Ground state of 8 particles with the logarithmic repulsion −ln r on a ring torus

8 identical classical particles lie on the torus (ρ − 2)² + z² = 1 (ρ is the distance from the z axis). Each of the 28 pairs adds v = −ln r, with r the straight-line distance. Enclose the lowest energy E₀ over all configurations.

Bounds are rounded outwards (lower ones down, upper ones up). Gaps come from the printed bounds.

The tangent in r² at r = 4.54 gives v ≥ −1.013 − 0.024259r² (rounded outwards). All points lie in a ball of squared radius 9, so Σ_pairs r² ≤ 576, and E₀ ≥ −42.34. A regular 8-gon at ρ = 3 has the distances 2.296, 4.243, 5.543, 6. Unrounded, they give v = −0.8312123, −1.445186, −1.712586, −1.791759, so E₀ ≤ −39.07891.

The best of 600 numerical descents (point group D8h), with its particles grouped by place on the meridian, and with distances and energies from the unrounded positions:
particles | ρ | z | azimuths φ (°) | nearest r | Σv within
8 | 3 | 0 | 0 45 90 135 180 225 270 315 | 2.296 | −39.07891
The total, verified and rounded up, gives E₀ ≤ −39.07891.

Let K(x, x′) = Σ_m K_m(s, s′) cos m(φ − φ′), s being the place on the meridian. If each K_m is a positive semidefinite form in a few functions of s, then Σ_ij K, with i = j included, is a sum of squares. Subtracting it and sharing the one-body terms among the pairs gives E₀ ≥ 28 min [v − 2K(x, x′) + W(x) + W(x′)] with W = −K(x, x)/7. With functions adapted to the trial configuration above, a semidefinite program picks K at sampled positions, and the minimum is then bounded rigorously on small cells that cover all positions. Its dual, the relaxed optimum, is a pair distribution that no configuration need have. The table gives its (uncertified) particle count and mean z. Gaps are relative to 8a|v′(a)| = 8.00, with a = 2.30 the median nearest distance.
functions for m = 0, 1, … | relaxed optimum | lower bound | gap | seconds
2 1 1 | 8 at ≈0 | −40.29 | 15% | 6.2
4 2 1 1 | 8 at ≈0 | −39.530 | 5.6% | 7.1
5 3 2 2 1 1 | 8 at ≈0 | −39.1111 | 0.40% | 8.1
6 5 5 3 3 2 1 1 | 8 at ≈0 | −39.07970 | 0.0099% | 4.6

A harmonic costs nothing on a thin ring where its own sum vanishes. On the trial's largest row, the unrounded angles give Σ_ij cos m(φ − φ′) = 0 for m = 1 to 7. Most of the best kernel's gap of 0.00079 is lost in passing from sampled positions to whole cells.

In all, −39.07970 ≤ E₀ ≤ −39.07891, a gap of 0.0099% against the tangent's 41%.